A one-dimensional cluster A₃B with contact forces

The real line holds three bosons A of mass 1 and one particle B of mass 2. H = Σpᵢ²/2mᵢ + Σgᵢⱼδ(xᵢ − xⱼ) over six pairs (ħ = 1), where g(AA) = −3 and g(AB) = −4. Is A₃B stable, and where is the bottom E of its spectrum?

Decimal bounds, including those on the margin of stability, are rounded outwards (lower ones down, upper ones up). Percentages come from the printed bounds.

A pair of reduced mass μ has the cusp exp(−κ|x|), with κ = −μg: κ(AA) = 3 × 1/2 = 3/2 and κ(AB) = 4 × 2/3 = 8/3. So A₂ is bound at −½ × 3/2 × 3 = −9/4 and AB is bound at −½ × 8/3 × 4 = −16/3.

Hall–Post: the internal kinetic energy is the sum of the pairs' relative ones with weights (mᵢ + mⱼ)/5, and each weight divides that pair's energy. That gives E ≥ −3 × (9/4)/(2/5) − 3 × (16/3)/(3/5) = −1045/24 ≥ −43.5417.

Barta: E is at least the least Hψ/ψ of any positive ψ. The product ψ of the six cusps cancels every δ, and decays in each gap at the rate a = Σκ of the pairs spanning it. With vᵢ = −∂ᵢ ln ψ/mᵢ, the two orderings up to reflection have
ordering | a | v | Hψ/ψ = −Σ½mv² | probability
AAAB | 17/3, 25/3, 8 | −17/3, −8/3, 1/3, 4 | −289/18 − 32/9 − 1/18 − 16 = −107/3 | 17/41
AABA | 17/3, 25/3, 17/3 | −17/3, −8/3, 4/3, 17/3 | −289/18 − 32/9 − 16/9 − 289/18 = −337/9 | 24/41
The least value, in AABA, proves E ≥ −337/9 ≥ −37.4445. The probabilities go as 1/Πa, and averaging gives E ≤ −1505/41 ≤ −36.7073.

The v need not be a gradient. Squaring ∂ᵢ + mᵢvᵢ proves E ≥ −max Σ½mv² whenever the separation speeds of two neighbours, before and after their exchange, add up to at least −2g: 6 for AA and 8 for AB. The optimum rounds to this, with v reversed and negated in mirror images.
ordering | v | Σ½mv²
AAAB | −5.72, −2.72, 0.28, 4.08 | 36.744
AABA | −5.64, −2.64, 1.36, 5.56 | 36.696
In AABA, for instance, AA has 2 × 3 = 6, AB has 4 + 4 = 8 with ABAA and BA has 4.2 + 3.8 = 8 with AAAB. Hence E ≥ −36.744.

For an upper bound, let the rate in a gap depend freely on the two groups that it separates: a = 5.6 for A–A₂B, 8.1 for B–A₃ and 8.3 for A₂–AB.
ordering | probability | v | Σ½mv² | contacts Σga
AAAB | 0.4088 | −5.6, −2.7, 0.2, 4.05 | 35.75 | −16.8 − 24.9 − 32.4 = −74.1
AABA | 0.5912 | −5.6, −2.7, 1.35, 5.6 | 36.83 | −16.8 − 33.2 − 22.4 = −72.4
The unrounded entries give E ≤ −36.7088, and sums of 3, 8 and 24 such functions, with identical particles told apart and then symmetrized, give −36.7115, −36.7121 and −36.7125 (0.70 s).

Against E ≤ −36.7125, relative gaps are 19% for Hall–Post, 2.0% for Barta and 0.0082% for the unrounded v, whose bound is −36.7155 (9 ms). Uncertified, the optimum's multipliers (and the trial state) give probability 0.595 (0.591) to AABA and 0.405 (0.409) to AAAB, while ⟨δ⟩ is 3.03 (3.03) for AA and 3.85 (3.85) for AB.

The same bound on the fragments gives thresholds of at least −16.8221 for A + A₂B, −9 for B + A₃ and −91/12 for A₂ + AB. So A₃B is stable, by at least 19.8904, or about 54% of |E|.